H₄³⁺ as a trapezoid, lowest π state: a lower bound from the local energy of a combination of Slater functions

An electron moves around these fixed nuclei, with positions (x, y, z) in bohr:
  1: charge 1 at (−3.05, 3.5, 0)
  2: charge 1 at (−3.05, −3.5, 0)
  3: charge 1 at (3.04, 7, 0)
  4: charge 1 at (3.04, −7, 0)
E is the lowest level that is odd in z. In atomic units, without the constant repulsion between the nuclei, H = −∇²/2 + V, where V is the sum over the nuclei of −(charge)/(distance from the nucleus). The lowest such state is χ = z times a positive function, as it has no nodes beyond those that its symmetry forces. Since ∇²χ = 0, ∇²(χf) = χΔf, where Δf = ∇²f + 2∇χ·∇f/χ.
A variational calculation with many Gaussians gives E ≈ −0.4938 (computed). The task is to prove a lower bound without a basis set.

Terms that are alike share a coefficient, and are written as sums:
  Σ is over all the nuclei
  Σ_A is over nuclei 1 and 2
  Σ_K is over the pair (1, 2), 7.0 apart
  Σ_L is over the pairs (1, 3) and (2, 4), 7.0 apart
Inside a sum, a is the electron's distance from the first nucleus and b from the second. So |∇a| = 1 and Δa = 4/a, and c = ∇a·∇b is the cosine of the angle between the directions to the two nuclei. Also r² = x² + y² + z².

For a positive function P, which may have cusps but no kink across a surface, the local energy of φ = χP is
  W = Hφ/φ = V − ΔP/(2P).
For any state ψ of this symmetry, integration by parts gives ⟨ψ|H − W|ψ⟩ = ∫|∇ψ − ψ∇φ/φ|²/2 ≥ 0, so E ≥ inf W (Barta's inequality). If P is a linear combination of fixed functions, W ≥ a given bound is one linear constraint on the coefficients for each point, so the best bound comes from linear programs, and needs no integrals. Only a few constraints are active. Adding a multiple of f to P changes W at the rate ((V − W)f − Δf/2)/P. The sum of these rates, weighted by the active constraints' Lagrange multipliers, is the rate at which the best bound starts to change, so it gives the coefficient's sign. The exception is an f that outgrows P far away, as a negative coefficient would then make P negative. Limits are for ε → 0⁺. Where W diverges, the constraint is that its leading coefficient is not negative, and the rates are those of that coefficient. The rates use the printed coefficients. Multipliers and optimized values are only computed. The multipliers add up to 1, apart from those where W diverges, and negligible ones are left out. “Proved” means that P > 0 and W ≥ the bound were verified for all configurations by interval arithmetic on boxes, with 1/r as a coordinate far away, and with each pole bounded through its coefficient. Proved bounds are rounded down, and the gaps and their percentages come from the bounds and E as printed.

Far away, W tends to −k²/2 if P falls off as exp(−kr), so the bound can only approach E if k ≤ √(−2E) ≈ 0.994. Start with equal orbitals on all the nuclei, P = Σ(exp(−0.91a)). At a nucleus, W has a pole with coefficient 1.82/P minus the charge. For one nucleus of each kind:
  nucleus 1: P ≈ 1.003, coefficient 0.815
  nucleus 3: P ≈ 1.002, coefficient 0.816
No pole is negative, and E ≥ −0.74 is proved, which leaves a gap of 0.25 to the computed E. W is lowest at (1.7, 0, 0), 5.9 from nuclei 1 and 2, which is constraint (1).

Each new term comes from a scan of simple ones, with exponents and constants sized from the variational calculation. Every candidate in turn is added, with all the coefficients roughly optimized, and is set aside if that fails or makes them very large. One of the rest is picked by how close its bound comes to the computed E, with a penalty for a long formula. The other candidates shown are sampled afterwards, favouring those that gain, but leaving out any that beat it or nearly tie. Pairs of the candidates shown are tried too, though some may be skipped. A pair is kept only if it looks clearly better than those tried that include the term picked and have no tiny coefficient. These tries are reported only when they are adopted.

Round 1. About 90 candidates are tried for a term βf, including these:
  f = Σ_L(exp(−0.91a)/(10 + b)), Δf = Σ_L((−3.64/(a(10 + b)) + 0.8281/(10 + b) − 4/(b(10 + b)²) + 1.82c/(10 + b)² + 2/(10 + b)³) exp(−0.91a)).
  f = Σ_A(a² exp(−0.91a)), Δf = Σ_A((10 − 7.28a + 0.8281a²) exp(−0.91a)). It outgrows P far away, so β ≥ 0.
  f = Σ_K(b² exp(−0.91a) + a² exp(−0.91b)), Δf = Σ_K((10 − 3.64b²/a + 0.8281b² − 3.64bc) exp(−0.91a) + (10 − 3.64a²/b + 0.8281a² − 3.64ac) exp(−0.91b)). It outgrows P far away, so β ≥ 0.
  f = Σ_A(a exp(−0.91a)), Δf = Σ_A((4/a − 5.46 + 0.8281a) exp(−0.91a)). It outgrows P far away, so β ≥ 0.
With all the coefficients optimized again:
  f | rate at (1) | best β | bound
  Σ_L(exp(−0.91a)/(10 + b)) | 0.00014 | no gain (meaning under about 1% of what is left to gain)
  Σ_A(a² exp(−0.91a)) | 4.7 | 0.17 | −0.613
  Σ_K(b² exp(−0.91a) + a² exp(−0.91b)) | −1.0 | no gain
  Σ_A(a exp(−0.91a)) | 0.49 | 0.41 | −0.673
Keep Σ_A(a² exp(−0.91a)), so that P = Σ(exp(−0.91a)) + β Σ_A(a² exp(−0.91a)).
With β = 0.17, E ≥ −0.614 is proved, which leaves a gap of 0.12.
At the optimum, the active constraints are:
  (1) (1, 4.4, 0), 3.3 from nucleus 3: multiplier 0.88
  (2) (−2.5, 1.7, 0), 1.9 from nucleus 1: multiplier 0.12
One more step was tried here, but is left out, as it gained little or was not proved.

Round 2. So far k = 0.91. Try other values in P = Σ(exp(−ka)) + β Σ_A(a² exp(−ka)), optimizing the coefficients for each:
  k = 0.71: −0.642
  k = 0.79: −0.630
  k = 0.86: −0.619
  k = 0.91: −0.613
  k = 0.93: −0.615
  k = 0.99: −0.633
So k stays at 0.91.
The search went further, but those steps are left out, as each gained little or was not proved.

In all, P = Σ(exp(−0.91a)) + 0.17 Σ_A(a² exp(−0.91a))
gives E ≥ −0.614. The gap is 24% of the binding energy, −E.